A one-particle bond with moving nuclei: masses 15, 3 and 1 and charges 1/2, 1/2 and −1

In the 3D continuum (ħ = 1), three particles with masses 15, 3 and 1 and charges 1/2, 1/2 and −1 have
H = p₁²/30 + p₂²/6 + p₃²/2 + 1/(4r₁₂) − 1/(2r₁₃) − 1/(2r₂₃).
E is the bottom of the spectrum at zero total momentum.

Final and intermediate bounds are rounded outwards (lower ones down, upper ones up) unless uncertified, with their coefficients and those of P rounded in the safe direction. The gap comes from the printed bounds.

1. Trial states. Any state's mean energy bounds E from above. With R = r₁₂, take ψ² = Rⁿ exp(−r₁₃ − r₂₃ − (b − 1)R). Integrating out particle 3 leaves R the weight (3 + 3R + R²)Rⁿ⁺²e^(−bR), and a factor 1/r₁₃ replaces the bracket by 3 + 3R. Below, the integrals are in units of n!/bⁿ⁺¹. By parts, ψ = e^(−F) has ⟨pᵢ²⟩ = ⟨∇ᵢ²F⟩/2. With ⟨1/r₂₃⟩ = ⟨1/r₁₃⟩, that gives ⟨p₃²⟩ = ⟨1/r₁₃⟩ and ⟨p₁²⟩ = ⟨p₂²⟩ = ⟨2/r₁₃ + 2(b − 1)/R − n/R²⟩/4. The kinetic energy is T = 0.6⟨1/r₁₃⟩ + (2(b − 1)⟨1/R⟩ − n⟨1/R²⟩)/20, and the net attraction is V = ⟨1/r₁₃⟩ − (1/4)⟨1/R⟩. The best dilation gives −V²/(4T). A scan up to n = 24 suggests the last of these:
n = 0, b = 1.4: the norm is 6/1.4² + 18/1.4³ + 24/1.4⁴ ≈ 15.8684, and ⟨1/r₁₃⟩ ≈ (6/1.4² + 18/1.4³)/15.8684 ≈ 0.60630 and ⟨1/R⟩ ≈ (3/1.4 + 6/1.4² + 6/1.4³)/15.8684 ≈ 0.46575.
So T ≤ 0.38241, V ≥ 0.48986 and E ≤ −0.48986²/(4·0.38241) ≤ −0.15687.
n = 2, b = 2.3: the norm is 36/2.3² + 180/2.3³ + 360/2.3⁴ ≈ 34.4639, and ⟨1/r₁₃⟩ ≈ (36/2.3² + 180/2.3³)/34.4639 ≈ 0.62673, ⟨1/R⟩ ≈ (9/2.3 + 36/2.3² + 60/2.3³)/34.4639 ≈ 0.45409 and ⟨1/R²⟩ ≈ (3 + 9/2.3 + 12/2.3²)/34.4639 ≈ 0.26641.
So T ≤ 0.40843, V ≥ 0.51320 and E ≤ −0.51320²/(4·0.40843) ≤ −0.16121.

2. Fixed nuclei, from below. Dropping p₁² and p₂² can only lower E (Brattsev and Epstein). With r₁ and r₂ for r₁₃ and r₂₃, in units of length 2, E is at least 1/4 times the least value of ε + 0.5/R, where ε is the lowest level of h = −∇²/2 − 1/r₁ − 1/r₂ with centres R apart. Put ξ = (r₁ + r₂)/R, η = (r₂ − r₁)/R, x = η² and ψ = (ξ + c)^σ·e^(−pξ)P(x), with σ = 2R/(2p) − 1. Then hψ/ψ + 2p²/R² = (GP/P − f)/(2r₁r₂), where y = 1/(ξ + c),
f = σ[2pc + σ + 1 − 2(p(c² − 1) + cσ)y + (σ − 1)(c² − 1)y²] and GP = (1 − x)(p²P − 2P′ − 4xP″) + 4xP′.
By Barta's inequality, P > 0 and GP ≥ P·max f prove that h is at least −2p²/R². P comes from the power series, and a polynomial is nonnegative on [0, 1] if its coefficients' running sums are.
R = 0.87, p = 0.76: σ = 1.74/1.52 − 1 ≈ 0.14474, and c = 0.93 gives f ≤ 0.3703 − 0.0092y + 0.0168y² ≤ 0.3703 for 0 < y ≤ 1/1.93. P = 1 + 0.103x has GP − 0.3703P = 0.0013 + 0.0617519x − 0.0594928x² ≥ 0. So R²ε ≥ −1.1552.
R = 1.4, p = 1.14: σ = 2.8/2.28 − 1 ≈ 0.22807, and c = 0.9 gives f ≤ 0.749 + 0.006y + 0.034y² ≤ 0.762 for 0 < y ≤ 1/1.9. P = 1 + 0.26x has GP − 0.762P = 0.0176 + 0.400176x − 0.337896x² ≥ 0. So R²ε ≥ −2.5992.
R = 2.7, p = 1.88: σ = 5.4/3.76 − 1 ≈ 0.43617, and c = 0.9 gives f ≤ 2.103 − 0.030y + 0.047y² ≤ 2.103 for 0 < y ≤ 1/1.9. P = 1 + 0.71x + 0.14x² has GP − 2.103P = 0.0114 + 0.061894x + 0.490972x² − 0.494816x³ ≥ 0. So R²ε ≥ −7.0688.

3. Between those distances. R²ε is concave, since in units of R the operator R²h is linear in R. So it lies above its chords, and for U = ε + 0.5/R:
R ≤ 0.50: the united atom gives R²ε ≥ −2R², and U ≥ −1.
0.50 to 0.87: R²ε ≥ 0.385 − 1.771R, so U ≥ 0.385/R² − 1.271/R ≥ −1.049, with the minimum at R ≈ 0.606.
0.87 to 1.4: R²ε ≥ 1.215 − 2.725R, so U ≥ 1.215/R² − 2.225/R ≥ −1.019, with the minimum at R ≈ 1.09.
1.4 to 2.7: R²ε ≥ 2.215 − 3.439R, so U ≥ 2.215/R² − 2.939/R ≥ −0.975, with the minimum at R ≈ 1.51.
R ≥ 2.7: ε rises with R (Lieb and Simon), so U ≥ −7.0688/2.7² ≥ −0.970.
So E ≥ −(1/4)·1.049 = −0.26225.

Result: −0.26225 ≤ E ≤ −0.16121. The gap is 62.7% of the trial state's total binding, 0.16121. The continuum starts with the atom of particles 1 and 3, at −(15/16)·(1/2)²/2 = −15/128. So the system is bound by at least 0.04402, against 0.03968 from n = 0. The exact fixed-nucleus curve, which guided each R and p, would give −0.238 as the lower bound (uncertified).